Random isotopes in a harmonic plaquette square lattice: the zero-point energy

Atoms of mass 1 on the infinite plaquette square lattice (disjoint 2×2 plaquettes, joined by link bonds) have one displacement x each. A site has 2 plaquette bonds and 2 link bonds. A bond costs ½K(x_i − x_j)², with K = 2 (plaquette) and 1 (link), and each site has a tether x². Independently, with probability 1/2, each atom has its mass multiplied by 3.
Bound the quantum ground-state energy per atom, e, with ħ = 1.

Bounds and ranges, including those in percent, are rounded outwards (lower ends down, upper ends up). Gaps and other percentages come from the printed bounds.

Let ξ = 1 or 1/3 be the factor on an atom's inverse mass, so that ξ_k = ⟨ξᵏ⟩ = 2/3, 5/9, 14/27, 41/81, 122/243. With D the force-constant matrix in mass-weighted coordinates, e = ½ tr √D per atom. This is 1.382830 to 1.382831 if every ξ = 1, and 0.798377 to 0.798378 if every ξ = 1/3. It is jointly concave in the ξ's and, as a trace norm, jointly convex in their square roots. By Jensen's inequality, the uniform crystal with ξ = 2/3 gives e ≤ 1.1291, and that with ξ = 0.622 ≤ ⟨√ξ⟩² gives e ≥ 1.0905. The latter is also the energy of two pure domains, up to rounding.

At most μ₀ = 1 mode per atom can have ω > 0. The moments μ_k = tr Dᵏ per atom are sums over closed walks on the atoms. Staying has the weight 8/m, and stepping along a bond −K/m. Using one atom j times brings a factor ξ_j:
μ₁ = 8ξ₁ = 16/3
μ₂ = 64ξ₂ + 10ξ₁² = 40
μ₃ = 512ξ₃ + 240ξ₁ξ₂ = 9568/27
μ₄ = 4096ξ₄ + 2560ξ₁ξ₃ + 1314ξ₂² + 132ξ₁²ξ₂ + 50ξ₁⁴ = 275906/81
μ₅ = 32768ξ₅ + 25600ξ₁ξ₄ + 26960ξ₂ξ₃ + 2640ξ₁²ξ₃ + 2640ξ₁ξ₂² + 2000ξ₁³ξ₂ = 927104/27

Now 2e sums ω over the modes, and μ_k sums ω²ᵏ. By Hölder's inequality, e ≤ ½√(μ₀μ₁) ≤ 1.1548 and e ≥ ½√(μ₁³/μ₂) ≥ 0.9737. Polynomials that are nonnegative for ω ≥ 0 and have no odd power beyond ω, summed over the modes, do better:
(ω − 1.5)²(ω − 3)²(ω² + 9ω + 24.75) = ω⁶ − 27ω⁴ + 379.6875ω² − 820.125ω + 501.1875 ≥ 0, so 1640.25e ≤ 501.1875μ₀ + 379.6875μ₁ − 27μ₂ + μ₃, or e ≤ 1.0978.
ω(ω − 2)²(ω − 3)²(31ω³ + 310ω² + 1111ω + 1500) = 31ω⁸ − 842ω⁶ + 8623ω⁴ − 50004ω² + 54000ω ≥ 0, so 108000e ≥ 50004μ₁ − 8623μ₂ + 842μ₃ − 31μ₄, or e ≥ 1.0606.

Such polynomials with n double roots need the moments up to μ_2n, and the best roots are Gauss nodes. The moments are exact, from an expansion in the fluctuations of ξ with the listed number of terms.
n | μ_2n/μ_(2n−1) | terms | e ≥ | e ≤ | gap/upper bound | seconds from n − 1 to n
2 | 9.61 | 366 | 1.065 | 1.097 | 2.9% | 0.005
3 | 10.4 | 2034 | 1.0851 | 1.0927 | 0.70% | 0.01
4 | 10.9 | 10390 | 1.08936 | 1.09180 | 0.22% | 0.02
5 | 11.2 | 50298 | 1.09087 | 1.09162 | 0.069% | 0.1
6 | 11.5 | 238958 | 1.091362 | 1.091571 | 0.019% | 0.6
7 | 11.7 | 1110698 | 1.091483 | 1.091561 | 0.0071% | 3
In all, 1.091483 ≤ e ≤ 1.091561.

The random mixture lies 0.080% to 0.088% above two pure domains, so zero-point motion strictly favours demixing. At other probabilities, with n = 6:
probability | μ₁ | μ₂ | e ≥ | e ≤ | excess over domains
0.1 | 112/15 | 3016/45 | 1.324673 | 1.324738 | 0.021% to 0.027%
0.25 | 20/3 | 1021/18 | 1.237316 | 1.237447 | 0.04% to 0.06%
0.75 | 4 | 143/6 | 0.944943 | 0.945216 | 0.04% to 0.08%
0.9 | 3.2 | 14.4 | 0.856963 | 0.857176 | 0.01% to 0.05%